A two-dimensional exciton moving across a magnetic field

An electron and a hole with mass ratio m_h/m_e = 1 have pseudomomentum K = 20 across a field B = 10, which puts their guiding centres K/B = 2 apart. In units with reduced mass and Coulomb coupling 1, their relative motion has H = ½p² + 12.5(x − 2)² + 12.5y² − 1/r. Enclose E, the lowest level with even parity under y → −y, in the 2D continuum.

Bounds, including intermediate ones, are rounded outwards (lower ones down, upper ones up). Gaps and percentages come from the printed numbers.

Expanded, H = H₀ − 1/r with H₀ = ½p² + 12.5r² − 50x + 50. Its normal modes have Ω = 5 along x; Ω = 5 along y. So its spectrum in the sector starts at E₀ = 5.

Dropping the harmonic terms leaves the Coulomb level n = 1/2, so E ≥ −2. Giving 0.335p² to the attraction puts its level n = 1/2 at −2/0.67. Then H₀ − 0.335p² starts at 5·√0.33 ≥ 2.8722. Together, E ≥ −0.1129. From above, the trial function e^(−λr) with n, abs(m) = 1/2, 0 has ⟨H⟩ = 0.5λ² − 2λ + 50 + 18.75/λ², and λ = 3.2 gives E ≤ 50.5511.

To prove E ≥ ε, show that H − ε has no negative eigenvalue. For a share t of the kinetic energy, write H − ε = [t(p² + λ²)/2 − 1/r] + W. The bracket is diagonal in the Sturmians, which are Coulomb functions with the common exponent λ and ⟨1/r⟩ = 1. Its entries are tλn − 1, with n = radial nodes + |m| + ½, so only the first few are negative. If W ≥ 0, then W ≥ WP(PWP)⁻¹PW for any projector P (Aronszajn), and with P on a few Sturmians that leaves a finite matrix. For one function φ, with w = ⟨s, Wφ⟩ on each Sturmian s, the determinant changes sign, so that one negative eigenvalue is lifted, if ⟨φ, Wφ⟩ + Σw²/(tλn − 1) < 0. Sturmians left out of a table have w = 0.

Take t = 0.29, λ = 3.5 and ε = 2.4. Then H₀ − 0.145p² starts at 5·√0.71 ≥ 4.2130. That is at least ε + tλ²/2 = 4.17625, so W ≥ 0. For the single Sturmian φ with n, abs(m) = 1/2, 0,
  Wφ = [1.2425/r + 41.475 + 12.5r² − 50x]φ.
The table has each operator's element between s and φ at λ = 1. By scaling, w is their sum with the weights 41.475/3.5 = 11.85, 12.5/3.5³ ≈ 0.291545 and −50/3.5² ≈ −4.08163, plus 1.2425 for s = φ.
s (n, abs(m)) | overlap | r² | x | w | tλn − 1 | w²/(tλn − 1)
1/2, 0 | 1/2 | 3/4 | 0 | 7.3862 | −0.4925 | −110.77
3/2, 0 | −1/2 | −9/4 | 0 | −6.5810 | 0.5225 | 82.889
3/2, 1 | 0 | 0 | 3/4 | −3.0612 | 0.5225 | 17.935
5/2, 0 | 0 | 9/4 | 0 | 0.65598 | 1.5375 | 0.27988
5/2, 1 | 0 | 0 | −√3/4 | 1.7674 | 1.5375 | 2.0317
7/2, 0 | 0 | −3/4 | 0 | −0.21866 | 2.5525 | 0.0187
The last column and ⟨φ, Wφ⟩ = 7.3862 add up to −0.23 < 0. That lifts the bracket's only negative entry, so E ≥ 2.4.

Now P takes all Sturmians with n ≤ N. The upper bound is Rayleigh–Ritz's in the same shells, with its own λ, and both are checked in interval arithmetic.
N | functions | λ | t | lower | upper | gap/binding | seconds, given λ
1/2 | 1 | 3.5 | 0.29 | 2.4 | 51 | 96 | 0.03
3/2 | 3 | 4.5 | 0.12 | 3.4 | 30 | 52 | 0.02
5/2 | 6 | 4.5 | 0.077 | 4.0 | 18 | 28 | 0.01
9/2 | 15 | 4 | 0.056 | 4.40 | 8.9 | 8.9 | 0.02
13/2 | 28 | 4 | 0.0504 | 4.46 | 6.1 | 3.2 | 0.02
19/2 | 55 | 5 | 0.03401 | 4.489 | 4.74 | 0.49 | 0.03
27/2 | 105 | 6 | 0.02477 | 4.4917 | 4.506 | 0.028 | 0.1
39/2 | 210 | 8 | 0.01473 | 4.49167 | 4.492000 | 6.5e-4 | 0.4
55/2 | 406 | 8 | 0.01472 | 4.4919279 | 4.49193178 | 7.6e-6 | 1
71/2 | 666 | 12 | 0.0068 | 4.49193175306 | 4.49193175358 | 1.0e-9 | 3
λ and t are only roughly tuned in each row, so a row can do worse than an earlier bound. The binding energy obeys 0.50806824642 ≤ E₀ − E ≤ 0.50806824694, and relative gaps use its lower end. The earlier lower bounds fall short of the best upper one by 1280% (free atom), 906% (shared kinetic energy) and 412% (one-function projection).

Keeping only the lowest angular momenta, at N = 39/2 and the same λ, with t searched afresh:
max abs(m) | its weight in ψ at N = 71/2 (uncertified) | lower | upper
0 | 0.1284 | 2.0 | 51
1 | 0.2434 | 3.2 | 27
2 | 0.2077 | 3.7 | 15
3 | 0.1597 | 4.03 | 9.6
4 | 0.1110 | 4.20 | 7.2

The best Ritz function's moments (uncertified), with the first trial's in brackets, are ⟨1/r⟩ ≈ 0.510 (6.40), ⟨x²⟩ ≈ 4.06 (0.0732), ⟨y²⟩ ≈ 0.0997 (0.0732) and ⟨x⟩ ≈ 1.99 (0).

Other levels, bounded the same way:
sector | level | lower | upper | level − E ≥ | ≤
odd in y | 1 | 9.50507 | 9.50516 | 5.01313 | 5.01323

The sector's lowest level of H + gx is concave in g, and its slope is the mean ⟨x⟩. So the chords between lower bounds at ±g and E ≤ 4.49193175358 enclose that mean.
g | lower at g | lower at −g | mean ≥ | ≤
20 | 36.11310774967 | −43.35984155000 | 1.58 | 2.40
2 | 8.38991435068 | 0.43215026115 | 1.948 | 2.030
0.1 | 4.69067558646 | 4.29278343149 | 1.9874 | 1.9915
The exciton's velocity is dE/dK = 2.5·(2 − ⟨x⟩), so 0.021 ≤ dE/dK ≤ 0.032, against 5 without the field.